Delsarte–Yudin bounds for 44 particles on the sphere S² with the long-range repulsion −r^(3/2)

N = 44 classical particles lie on the unit sphere in ℝ³, and r is the chord between two. The energy E sums −r^(3/2) over all 946 pairs, and E₀ is its minimum.

Bounds are rounded outwards (lower ones down, upper ones up). Gaps come from the printed bounds, and shares of the gap are rounded so that they add up.

With t = x·y = 1 − r²/2, a pair has f(t) = −(2 − 2t)^(3/4). The zonal polynomials of S² are P₁ = t, P₂ = (3t² − 1)/2, P₃ = (5t³ − 3t)/2, P₄ = (35t⁴ − 30t² + 3)/8, P₅ = (63t⁵ − 70t³ + 15t)/8, P₆ = (231t⁶ − 315t⁴ + 105t² − 5)/16, … By the addition theorem, each structure factor S_k = 1 + (1/22) Σ_pairs P_k(t) is a sum of squares. For h = Σ c_k P_k,
E = 968 c₀ − 22 h(1) + Σ_pairs (f − h) + 22 Σ_(k≥1) c_k S_k,
so E₀ ≥ 968 c₀ − 22 h(1) if h ≤ f and c₁, c₂, … ≥ 0.

Where should h touch f? The uniform moments are ⟨t^j⟩ = 0, 1/3, 0, 1/5, 0, 1/7, 0, 1/9, 0, … If S₁ to S_m vanished, a particle's 43 partners would have Σ t^j = 44⟨t^j⟩ − 1 = −1, 41/3, −1, 39/5, −1, 37/7, −1, 35/9, −1, … up to j = m. Rule m, the Gauss or Radau quadrature for these sums, puts w partners at each root t of a polynomial. As f's derivatives are nonnegative, its Hermite interpolant there is an h ≤ f. Each has c_k ≥ 0, and proves E₀ ≥ 22 Σ w f. The last column is the rule's own 1 + Σ w P_(m+1)(t), which no real configuration can make negative. The table skips some m, and its entries are calculated from the unrounded t and w.
m | polynomial | t (w) | f(t) | lower bound | S_(m+1)
1 | 43t + 1 | −0.023 (43) | −1.711 | −1618.7 | −20
2 | (t + 1)(63t − 19) | −1 (10.73), 0.302 (32.27) | −2.828, −1.285 | −1580.0 | −22
3 | 60t² + 3t − 19 | −0.588 (21.43), 0.538 (21.57) | −2.379, −0.9420 | −1568.93 | −15
4 | (t + 1)(95t² − 32t − 19) | −1 (4.75), −0.309 (21.94), 0.646 (16.31) | −2.828, −2.059, −0.7713 | −1566.08 | −16
5 | 175t³ + 15t² − 99t − 3 | −0.782 (11.85), −0.030 (18.99), 0.726 (12.17) | −2.593, −1.720, −0.6369 | −1564.764 | −12
7 | 245t⁴ + 35t³ − 195t² − 15t + 18 | −0.867 (7.34), −0.367 (13.78), 0.288 (13.88), 0.802 (8) | −2.686, −2.126, −1.303, −0.4989 | −1564.036 | −8.7
9 | 1197t⁵ + 315t⁴ − 1190t³ − 210t² + 225t + 15 | −0.913 (4.86), −0.570 (9.84), −0.064 (11.81), 0.451 (10.3), 0.832 (6.19) | −2.735, −2.358, −1.762, −1.073, −0.4406 | −1563.8952 | −4.9
10 | (t + 1)(1617t⁵ − 105t⁴ − 1470t³ + 70t² + 245t − 5) | −1 (1.09), −0.824 (6.28), −0.454 (9.69), 0.020 (10.75), 0.486 (9.33), 0.837 (5.87) | −2.828, −2.640, −2.227, −1.656, −1.022, −0.4311 | −1563.8825 | −1.7
11 | 924t⁶ + 693t⁵ − 945t⁴ − 630t³ + 210t² + 105t − 5 | −0.957 (2.47), −0.761 (6.18), −0.406 (9.18), 0.044 (10.28), 0.493 (9.08), 0.838 (5.81) | −2.783, −2.571, −2.172, −1.626, −1.011, −0.4296 | −1563.88082 | 6.7
At m = 12, the rule has a root outside (−1, 1). Rule 11 has S₁₃ = 8.4, S₁₄ = −5.5, S₁₅ = −0.40, S₁₆ = 0.90, S₁₇ = −0.42.

For an explicit h of degree 5, round the nodes to −0.8, −0.8, 0, 0, 0.7, 0.7 (doubled where h is tangent). Calculated unrounded and shown to 6 decimals, f's divided differences are
order 0: −2.613526, −2.613526, −1.681793, −1.681793, −0.681732, −0.681732
order 1: 1.088969, 1.164667, 1.261345, 1.428659, 1.704329
order 2: 0.094622, 0.120847, 0.23902, 0.393815
order 3: 0.032782, 0.078782, 0.221135
order 4: 0.030667, 0.094902
order 5: 0.042823
h = −2.613526 + 1.088969(t + 0.8) + 0.094622(t + 0.8)² + 0.032782(t + 0.8)²t + 0.030667(t + 0.8)²t² + 0.042823(t + 0.8)²t²(t − 0.7)
= −1.681793 + 1.261345t + 0.147515t² + 0.061294t³ + 0.069208t⁴ + 0.042823t⁵
= −1.61878 + 1.316474 P₁ + 0.13789 P₂ + 0.04355 P₃ + 0.015819 P₄ + 0.005438 P₅.
Here f − h = (t + 0.8)²t²(t − 0.7)² f⁽⁶⁾(ξ)/720 ≥ 0, h(1) = −0.099609 and E₀ ≥ −1564.79.

Rule 11 violates S₁₄ ≥ 0. Linear programs go further, with h ≤ f proved in interval arithmetic.
degree | k > 11 held at S_k ≈ 0 | nearest shells t (w) with w ≥ 0.01, uncertified | lower bound | next S_k ≤ −0.002 (k ≤ 32) | seconds
14 | 14 | 0.051 (10.04), 0.494 (9.02), 0.838 (5.81) | −1563.88062 | S₁₅ = −6.1 | 0.04
15 | 14, 15 | 0.08 (8.72), 0.497 (8.85), 0.838 (5.79) | −1563.88028 | S₁₆ = −5.0 | 0.05
16 | 14, 15, 16 | 0.167 (4.66), 0.503 (8.51), 0.839 (5.77) | −1563.87990 | S₁₇ = −4.2 | 0.05
17 | 14, 15, 16, 17 | 0.296 (3.02), 0.514 (7.7), 0.839 (5.74) | −1563.87953 | S₁₈ = −2.9 | 0.05
32 | 14, 15, 16, 17, 18, 19, 23, 27, 28, 29, 30 | 0.421 (5.01), 0.545 (4.71), 0.839 (5.7) | −1563.87914 | – | 0.09

The best of 1000 numerical descents has, numerically, the point group Oh and 3 kinds of site (24 + 12 + 8), with t from −1 to 0.854. Its verified energy gives −1563.87914 ≤ E₀ ≤ −1563.87184. Random positions average −1528.97, so the correlation energy (the amount that the upper bound saves) is 34.90. Relative to the correlation energy, the gap is 157% at degree 1, 46% at 2, 14% at 3, 6.3% at 4, 2.6% at 5, 0.47% at 7, 0.067% at 9, 0.031% at 10, 0.026% at 11, 0.025% at 14, 0.024% at 15, 0.023% at 16, 0.022% at 17 and 0.021% at 32.

Of the remaining gap of 0.00730, Σ (f − h) supplies 20.2% (all shares are uncertified, and from unrounded values). Here the trial's pairs are assigned to the relaxed optimum's nearest shell in t, for the first 7 of 12:
r | partners, relaxed | partners, trial | share of gap
0.567 | 5.70 | 6 | 19.8%
0.954 | 4.71 | 4.36 | 0.2%
1.076 | 5.01 | 4.91 | 0.2%
1.300 | 0.33 | 1.09 | under 0.1%
1.379 | 7.09 | 7.09 | under 0.1%
1.488 | 3.63 | 3.27 | under 0.1%
1.660 | 1.73 | 1.64 | under 0.1%
The S_k supply 79.8%, with 5.4% from those that the next table leaves out. Forbidding P_k at degree 32 adds the last column to the relative gap. A 0 means zero within the solvers' tolerance.
k | c_k | relaxed S_k | trial S_k | share of gap | loss
1 | 1.32 | 0 | 0 | 0% | 2300%
2 | 0.145 | 0 | 0 | 0% | 128%
6 | 0.00662 | 0 | 0.0056 | 11.2% | 2.0%
8 | 0.00174 | 0 | 0.063 | 32.9% | 0.36%
9 | 0.000777 | 0 | 0 | 0% | 0.14%
10 | 0.000283 | 0 | 0.29 | 25.0% | 0.031%
11 | 6.52×10⁻⁵ | 0 | 0 | 0% | 0.0016%
12 | 0 | 9.3 | 9.0 | 0% | 0
13 | 0 | 1.1 | 0 | 0% | 0
14 | 1.96×10⁻⁵ | 0 | 0.90 | 5.3% | 0.0023%

No slack term can exceed the gap, so a ground state has every r ≥ 0.28 (by interval bounds on the last f − h; the trial's least is 0.539) and S₁ ≤ 0.00730/(22c₁) ≤ 0.00026, or |Σx| ≤ 0.11.